Two-sided bounds for a Dirac particle in an algebraic well

In the continuum in three dimensions (ħ = c = 1, unit mass), the radial Dirac equations are G′ + κG/r = (1 + E − V)F and F′ − κF/r = (1 − E + V)G, with V = −2.5/(1 + 0.01r²)². Bound the lowest level above −1 for κ = −2 (2p3/2) and κ = 1 (2p1/2). Errors are relative to the binding energy 1 − E.

Bounds are rounded outwards (lower ones down, upper ones up). Errors come from the printed numbers.

Eliminating F shows that Q = ∫[(G′ + κG/r)²/(1 + E − V) + (1 − E + V)G²] dr vanishes on an eigenfunction. Its denominator is positive for E > −1, as V ≤ 0. Completing the square with any guess y(r) for −F/G gives Q ≥ ∫(1 + y²)(L − E)G² dr, where L = V + (1 − y² + y′ − 2κy/r)/(1 + y²). So E ≥ inf L. Since Q falls as E rises, any G with Q < 0 at a trial energy under 1 puts a level below it (Talman's minimax). Averages are taken in G². From a simple start, and with coefficients from convex optimization, each step adds the term that does best and can be rounded and proved in interval arithmetic, with near ties going to the shorter formula. A few of the others, picked by rank, are compared with it, using unrounded and uncertified optima. The tables give L at a few radii, the lower bound's error, and the time to round and prove it. Errors are measured from the middle of a validated node count's interval.

Take κ = −2 (2p3/2).
1. With y = 0.4, L = V + (0.84 + 1.6/r)/1.16 ≥ −0.94, tightest at r ≈ 2.6.
2. Adding r/√(100 + r²) removes 91% of the error. That gain would be 94% as large with e^(−0.1r) and 46% with r/(0.25 + r²). The constant drops out. With y = 1.43r/√(100 + r²), y′ + 4y/r = 5.72(125 + r²)/(100 + r²)^(3/2) and L ≥ −0.818, tightest at r ≈ 2.7.
3. Adding r/(100 + r²) removes 79% of the error. That gain would be 96% as large with r/√(25 + r²) and 1.4% with r e^(−2r). With y = 3.07r/√(100 + r²) − 16.8r/(100 + r²), y′ + 4y/r = 12.28(125 + r²)/(100 + r²)^(3/2) − 16.8(500 + 3r²)/(100 + r²)² and L ≥ −0.8085, tightest at r ≈ 2.6.
A node count gives −0.806028 < E < −0.806027.
step | L(0.9) | L(1.8) | L(2.7) | L(3.7) | L(5) | error | time
1 | −0.20 | −0.86 | −0.94 | −0.84 | −0.60 | 7.4% | 20 ms
2 | −0.793 | −0.809 | −0.818 | −0.804 | −0.745 | 0.66% | 70 ms
3 | −0.8058 | −0.8076 | −0.8084 | −0.8050 | −0.7897 | 0.14% | 0.1 s
G = r² e^(−0.91r) has ⟨V⟩ ≈ −2.13337 and ⟨0.91²/(0.224 − V)⟩ ≈ 0.35709, whose sum is below −1.776, so E ≤ −0.776 (1.7%). G = r² e^(−1.62√(r² + 16)) has ⟨V⟩ ≈ −2.1599517 and ⟨(1.62r/√(16 + r²))²/(0.19413 − V)⟩ ≈ 0.3540745, whose sum is below −1.80587, so E ≤ −0.80587 (0.0087%). The Schrödinger equation gives about −0.7743, rest mass included, which these bounds exclude even without the node count.

Take κ = 1 (2p1/2).
1. With y = −1.17/r + 0.3, y′ − 2y/r = 3.51/r² − 0.6/r and L ≥ −0.96, tightest at r ≈ 2.5.
2. Adding r/√(100 + r²) removes 96% of the error. That gain would be 99% as large with e^(−0.1r). With y = −1.07/r − 0.07 + 1.418r/√(100 + r²), y′ − 2y/r = 3.21/r² + 0.14/r − 2.836(50 + r²)/(100 + r²)^(3/2) and L ≥ −0.8494, tightest at r ≈ 1.4 and 3.3.
3. Adding r/(100 + r²) removes 93% of the error. That gain would be 79% as large with r e^(−r). With y = −1.1299/r + 0.0015 + 2.97r/√(100 + r²) − 17.981r/(100 + r²), y′ − 2y/r = 3.3897/r² − 0.003/r − 5.94(50 + r²)/(100 + r²)^(3/2) + 17.981(100 + 3r²)/(100 + r²)² and L ≥ −0.84509, tightest at r ≈ 1.8 and 3.7.
A node count gives −0.844772 < E < −0.844771.
step | L(0.6) | L(1.5) | L(2.5) | L(3.6) | L(5) | error | time
1 | −0.59 | −0.82 | −0.96 | −0.86 | −0.59 | 6.2% | 0.1 s
2 | −0.8150 | −0.8491 | −0.8468 | −0.8484 | −0.8147 | 0.25% | 0.2 s
3 | −0.84383 | −0.84500 | −0.84494 | −0.84508 | −0.84227 | 0.017% | 0.3 s
G = r² e^(−0.9r) has ⟨V⟩ ≈ −2.12667 and ⟨(3/r − 0.9)²/(0.186 − V)⟩ ≈ 0.31236, whose sum is below −1.814, so E ≤ −0.814 (1.7%). G = r² e^(−1.6√(r² + 16)) has ⟨V⟩ ≈ −2.1554614 and ⟨(3/r − 1.6r/√(16 + r²))²/(0.15538 − V)⟩ ≈ 0.3108371, whose sum is below −1.84462, so E ≤ −0.84462 (0.0082%).

Without the node counts, the best bounds above put E(1) − E(−2) between −0.0393 and −0.0361, which fixes the sign of this spin–orbit splitting.